Is there a gap in a qubit chain with the move 001 ↔ 010?

Each site of an infinite chain has the states |0⟩, |1⟩, and H = Σhᵢ, where hᵢ acts on 3 consecutive sites as 3P₁ + P₂, with orthogonal projectors on
P₁: 2|001⟩ − 3|010⟩
P₂: the span of |100⟩, |110⟩, |111⟩
Bound Δ, the infimum of the positive spectrum over all finite defects and domain walls between zero-energy states.

All bounds are rounded outwards (lower ones down, upper ones up). The percentage width comes from the printed bounds, as does the percentage after “at least”, which is rounded down.

The moves conserve the count N(1). Up to period 3, the repeating pattern on which no term acts is 0.

Upper bounds. H maps a finite defect in such patterns only to other shapes and positions of it, and any positive level among these is at least Δ (z is the Bloch phase per step, tried at ±1). A search of hundreds of defects for low levels gave this example:
- …000 1 000… only hops, in steps of 1. On it 13H = 52 − 18z − 18z⁻¹. At z = 1 this is 16/13.

On 4 sites, h₁+h₂ splits the strings on which it acts into connected classes:
0001 0010 0100: [[12,−18,0], [−18,39,−18], [0,−18,40]]/13, characteristic polynomial 169x³ − 1183x² + 1860x − 144, eigenvalues 0.0816, 2.22, 4.69
0011 0101: [[12,−18], [−18,27]]/13, eigenvalues 0, 3
0110 (and 3 more with this spectrum): 1
1001 1010: [[25,−18], [−18,27]]/13, characteristic polynomial 13x² − 52x + 27, eigenvalues (26 − 5√13)/13, (26 + 5√13)/13
1100 (and 2 more with this spectrum): 2

On 5 sites, h₁+h₂+h₃ has these classes:
00001 00010 00100 01000: [[12,−18,0,0], [−18,39,−18,0], [0,−18,52,−18], [0,0,−18,40]]/13, characteristic polynomial 169x⁴ − 1859x³ + 6268x² − 6612x + 576, eigenvalues 0.0955, 1.85, 3.44, 5.62
00011 00101 00110 01001 01010: [[12,−18,0,0,0], [−18,39,0,−18,0], [0,0,25,0,−18], [0,−18,0,52,−18], [0,0,−18,−18,54]]/13, eigenvalues 0.0958, 1.11, 2.50, 4.25, …
00111 01011 (and 1 more with this spectrum): [[25,−18], [−18,27]]/13, characteristic polynomial 13x² − 52x + 27, eigenvalues (26 − 5√13)/13, (26 + 5√13)/13
01100 (and 4 more with this spectrum): 2
01101 (and 4 more with this spectrum): 1
10001 10010 10100: [[25,−18,0], [−18,52,−18], [0,−18,40]]/13, eigenvalues 1, 34/13, 70/13
11001 11010: [[38,−18], [−18,40]]/13, characteristic polynomial 13x² − 78x + 92, eigenvalues (39 − 5√13)/13, (39 + 5√13)/13
11100 (and 2 more with this spectrum): 3

A short certificate, checked exactly, is M = 0.58{h₁,h₂} + 0.13{h₂,h₃} + 0.29{h₃,h₄} + 0.75{h₁,h₃} + 0.25{h₂,h₄} + {h₁,h₄} + ΣᵢΣ_P aᵢ(P) g(P) Pᵢ ≥ 0, where h = Σg(P) P:
projector | g | a₁, a₂, a₃, a₄ | g − Σa
P₁ | 3 | 0.23, 0.7, 1.28, 0.21 | 0.58
P₂ | 1 | 0.01, 0.01, 0.05, 0.35 | 0.58
The anticommutators have total weight 1 at each distance up to 3, as in H², and farther terms commute and have products ≥ 0. So the translates of M add up to at most H² − 0.58H, and Δ ≥ 0.58.

Lower bounds. Let εₘ be the least nonzero level of m consecutive terms with open ends. Terms more than 2 apart commute, so their products are ≥ 0, and ‖h‖ ≤ 3. Squaring the block and adding its translates, as Knabe did, then gives Δ ≥ (mεₘ − 2² × 3)/(m − 2), which no length below makes positive. More flexibly, a semidefinite program makes Σᵢⱼhᵢhⱼ/(m − |i − j|) − γΣhᵢ/m + Y⊗1 − 1⊗Y ≥ 0 on the block, where Y acts on the excited states of m − 1 terms, within each class of strings that they connect. Over all translates Y cancels and only distant products are missing, so H² ≥ γH and Δ ≥ γ.
m | largest matrix | εₘ ≥ | in the class of | unknowns in Y | γ | seconds
3 | 5 | 0.0955 | 00001 | 17 | fails (≈ −0.22) | 0.02
4 | 9 | 0.0979 | 000001 | 53 | 1.23076 | 0.09
5 | 14 | 0.0983 | 0000001 | – | not run | 0.02
6 | 28 | 0.0984 | 00000001 | – | not run | 0.04
7 | 48 | 0.0984 | 000000001 | – | not run | 0.07
8 | 90 | 0.0984 | 0000000001 | – | not run | 0.1
9 | 165 | 0.0984 | 00000000001 | – | not run | 0.2

What mattered at m = 4. Each version of that inequality is limited by a worst block state (uncertified), whose products at distance 0, 1, … add up to about the best γ, in units of its energy. With Y = 0 it has 3, 54, 34, 9% of its energy on successive terms, whereas Y forces equal shares.
version | % of its energy in the leading parts of h | products by distance | γ
Y = 0 | P₁: 71, P₂: 29 | 2.418, −2.231, −1.131, 0.073 | none
no products beyond distance 2 | P₂: 100 | 1.000, ≈0, ≈0 | 0.999
full | P₂: 81, P₁: 19 | 1.375, 0.606, −0.750, ≈0 | 1.23076

So 1.23076 ≤ Δ ≤ 16/13, a width of under 0.001% of the upper bound. The level ε₉ ≤ 0.0985, with ≈0, ≈0, ≈0, ≈0, <1, 1, 7, 41, 51% of its energy on successive terms, lies at least 91% below Δ: the ends put it inside the bulk gap.